Temple and Schur bounds for Mn₃ as a triangle

All 3 sites are Mn³⁺ (s = 2). H = Σ J Sᵢ·Sⱼ over 3 bonds (model values, cm⁻¹):
J = 20 on 1–3
J = 10 on 2–3
J = 8 on 1–2
Bound E(S), the lowest energy of total spin S, and find the ground state's spin.

Bounds are rounded outwards (lower ones down, upper ones up), and the terms of Schur's sum are rounded up. Errors and differences come from the printed numbers.

With S(…) summing spins, H is H₀ = 20 S₁·S₃ + 8 S(1,3)·S₂ plus V = 2 S₂·S₃. If S(1,3) has spin a, H₀ has Kambe's levels ε = 6 a(a+1) + 4 S(S+1) − 144. Also 2 S₂·S₃ ≥ −2×2×(2 + 1) = −12.

By Weyl, a sector's nth level is at least its nth ε − 12; ρ is this bound for n = 2. Its first Kambe state has ⟨H⟩ = η ≥ E, where each bond of V adds J × projection factors × the dot product of the groups it joins. V's squared elements w to other states follow from 6j symbols, and only nonzero ones are listed. Temple gives E ≥ η − Σw/(ρ − η) if η < ρ. The Schur complement gives E ≥ L if L < ρ and Σ w/(ε − 12 − L) ≤ η − L.

S = 1, 3 multiplets: a = 1 at ε = −124, 2 at −100, 3 at −64.
  η = −124 + 2×(1/2)×(−3) = −127, and ρ = −112.
  To a = 2 at −100: w = 2²×63/20 = 12.6
  Temple: E ≥ −127 − 12.6/15 ≥ −127.840.
  Schur: L = −127.798 works, as 12.6/15.798 ≤ 0.7976 ≤ 0.798.

S = 2, 5 multiplets: a = 0 at ε = −120, 1 at −108, 2 at −84, 3 at −48, …
  η = −120 + 0 = −120, and ρ = −120.
  To a = 1 at −108: w = 2²×12 = 48
  Temple fails, as η ≥ ρ.
  Schur: L = −126.929 works, as 48/6.929 ≤ 6.9275 ≤ 6.929.

S = 0, 1 multiplet: a = 2 at ε = −108.
  η = −108 + 2×(1/2)×(−6) = −114, which is E.

Diagonalization certifies −127.56135 ≤ E(1) ≤ −127.56134. Errors from that upper end, relative to η − E ≈ −127 + 127.56134 = 0.56134, with Schur and Ritz keeping the lowest Kambe states exactly:
  Weyl: ≥ −136 (1503%)
  Temple: ≥ −127.840 (50%)
  1 state: ≥ −127.798 (42%), ≤ −127 (100%)
  2 states: ≥ −127.56157 (0.041%), ≤ −127.5585 (0.51%)
Second-order perturbation theory, −127 − 12.6/24 ≈ −127.525, is too high by 6.5% of η − E.

For other spins Weyl gives E(3) ≥ −96 from a = 1, E(4) ≥ −40 from a = 2, E(5) ≥ 36 from a = 3, and no less for the rest. So S = 1 is lowest, by between −126.929 + 127.56134 = 0.63234 and −120 + 127.56135 = 7.56135 cm⁻¹.